Is there a complete gap above band 1 of a centred rectangular lattice with plane group c2mm?

An atom in the infinite continuum has H = −∇² + V with

V = −1.5 cos 2y + cos x cos 3y.

The coordinates are the phases bᵢ·r of the conventional cell's reciprocal basis, so ∇² = ∂x² + 0.5∂y², with energies in units of ħ²b₁²/2m. Reciprocal vectors G = (h, j) have integer entries with h + j even, and |G|² = h² + 0.5j². Bound Δ = min E₂(k) − max E₁(k), over the whole Brillouin zone of the primitive cell.

Bounds are rounded outwards (lower ones down, upper ones up), and squared distances are rounded up. Percentages and bounds on Δ come from the printed numbers, unless marked “before rounding” or “by slope”.

Term by term, V ≥ v = −(1.5×1 + 1×1) = −2.5. Treated as separate oscillators (uncertified), the wells give Δ ≈ 0.56.

well at (in units of π) | per primitive cell | V | curvatures κ | quanta √(2κ) | lowest level
(0, 1) | 1 | −2.50 | 1.00, 7.50 | 1.41, 3.87 | 0.14
(0, 0.20) | 2 | −0.77 | 0.309, 2.32 | 0.786, 2.15 | 0.70

Symmetry and time reversal leave 1/4 of the zone, a quadrilateral with corners Γ = (0, 0), (0, 1), (3/4, 0) and (1/4, 1), where |k|² ≤ 9/16. Plane waves up to a cutoff give upper bounds. On the rest H(k) ≥ d(G) = (|G| − |k|max)² − 2.5. If every d exceeds 0.7, subtracting Σ V|G⟩⟨G|V/(d − 0.7) over them (Schur) gives a lower matrix, whose levels below 0.7 are lower bounds at every k. Where a coarse search puts the edges, the two matrices give:

G² up to | waves | least d | E₁ at (3/5, 0) | E₂ at (1/2, 1/2)
4 | 9 | (√5.5 − 0.750)² − 2.5 ≈ 0.04 | ≤ −0.204, no lower bound | ≤ 0.009, no lower bound
9.5 | 23 | (√12 − 0.750)² − 2.5 ≈ 4.9 | [−0.391, −0.365] | [−0.071, −0.057]
22 | 51 | (√24 − 0.750)² − 2.5 ≈ 14.7 | [−0.375497, −0.375410] | [−0.063785, −0.063776]
44 | 99 | (√48 − 0.750)² − 2.5 ≈ 35.7 | [−0.375463, −0.375462] | [−0.063783, −0.063782]

With 99 waves, the symmetry points and corners show that Δ ≤ −0.063 + 0.379 = 0.316:

k | levels for V = 0 | E₁ | E₂
Γ | 0, 3/2 (×4) | [−0.547, −0.546] | [0.582, 0.583]
(1/2, 1/2) | 3/8 (×2) | [−0.379, −0.378] | [−0.064, −0.063]
(0, 1) | 1/2 (×2) | [−0.460, −0.459] | [0.511, 0.512]
(3/4, 0) | 9/16 (×3) | [−0.416, −0.415] | [0.103, 0.104]

In between, use that H(k) − |k|² is affine in k. Cut the domain into six cells and freeze the lowest state of each centre. Its energy is at least E₁ and convex in k, so the corners prove E₁ ≤ −0.277:

corners | top Ritz value there
Γ, (0, 1), (1/4, 1) | −0.342, −0.384, −0.331
Γ, (3/8, 0), (1/4, 1/4) | −0.535, −0.422, −0.473
Γ, (1/2, 1/2), (1/8, 1/2) | −0.496, −0.277, −0.480
(1/8, 1/2), (1/2, 1/2), (1/4, 1) | −0.457, −0.306, −0.345
(1/4, 1/4), (3/8, 0), (1/2, 1/2) | −0.470, −0.413, −0.306
(3/8, 0), (3/4, 0), (1/2, 1/2) | −0.344, −0.301, −0.323

For E₂, cut the domain afresh, and in each cell add to the lower matrix a large multiple of the projector on the centre's lowest state. That has rank one, so the least eigenvalue μ is still at most E₂. For any point c, μ − |k − c|² is concave in k, so its least value at the corners bounds the whole cell. With rounded entries this gives E₂ ≥ −0.138, as the worst cell keeps the better bound that the same test gave on a larger cell, from which it was cut:

corners | μ there | c | squared distance to c | least difference | bound kept from a larger cell
Γ, (0, 1), (1/4, 1) | 0.578, 0.509, 0.093 | (0.23, 0.93) | 0.486, 0.056, 0.003 | 0.090 | –
Γ, (3/8, 0), (1/4, 1/4) | 0.580, 0.020, 0.165 | (3/8, 0) | 0.141, 0, 0.047 | 0.020 | –
Γ, (1/2, 1/2), (1/8, 1/2) | 0.578, −0.152, 0.324 | (1/2, 1/2) | 0.375, 0, 0.141 | −0.152 | −0.138 on Γ, (1/2, 1/2), (1/4, 1)
(1/8, 1/2), (1/2, 1/2), (1/4, 1) | 0.304, −0.119, 0.103 | (1/2, 1/2) | 0.141, 0, 0.188 | −0.119 | –
(1/4, 1/4), (3/8, 0), (1/2, 1/2) | 0.153, 0.031, −0.112 | (1/2, 1/2) | 0.094, 0.141, 0 | −0.112 | –
(3/8, 0), (3/4, 0), (1/2, 1/2) | −0.046, 0.004, −0.064 | (0.5, 0.26) | 0.050, 0.097, 0.029 | −0.096 | –

Conversely, E₁ ≥ −0.373303 at about (0.567, 0), found by the bisection below, and E₂ ≤ −0.063782 at (1/2, 1/2), so Δ ≤ 0.309521. The slack is the distance to that, as a share of its size. Now bisect the worst cell repeatedly, each half keeping its parent's bound if that is better. Here the corner values and distances aren't rounded. For comparison, the last column uses only that √(E + 2.5) has slope at most 1 in k, with at least as many cells.

cells | max E₁ ≤ | min E₂ ≥ | Δ ≥ | slack | time | Δ ≥, by slope
2 + 2 | −0.054 | −0.276 | −0.222 | 172% | 17 ms | −2.410
6 + 6 | −0.277 | −0.138 | 0.139 | 55% | 73 ms | −1.429
24 + 24 | −0.352 | −0.072 | 0.280 | 9.5% | 0.3 s | −0.484
100 + 100 | −0.37268 | −0.06381 | 0.30887 | 0.21% | 1.3 s | −0.020
400 + 100 | −0.373302 | −0.063809 | 0.309493 | 0.0090% | 2.5 s | 0.183

So 0.309493 ≤ Δ ≤ 0.309521, and the gap is complete. Before rounding, the cutoff's uncertainty in the two levels behind the upper bound makes up under 1% of this interval. Discarding the cells whose bounds rule them out puts the maximum within 0.005 of (0.567, 0) and the minimum within 0.028 of (1/2, 1/2), up to symmetry, so the gap is indirect. The symmetry points and corners alone overestimate Δ by at least −0.064 + 0.378 − 0.3096 = 0.0044. The oscillator estimate is about 1.8 times the gap.

The same proof at other depths gives:

V scaled by | max E₁ | min E₂ | Δ
0.25 | [0.398, 0.399] | [0.336, 0.337] | [−0.063, −0.061]
0.5 | [0.183, 0.185] | [0.236, 0.238] | [0.051, 0.055]
0.75 | [−0.077, −0.075] | [0.099, 0.100] | [0.174, 0.177]
1 | [−0.373303, −0.373302] | [−0.063809, −0.063782] | [0.309493, 0.309521]

The gap opens between 0.25 and 0.5 times this depth.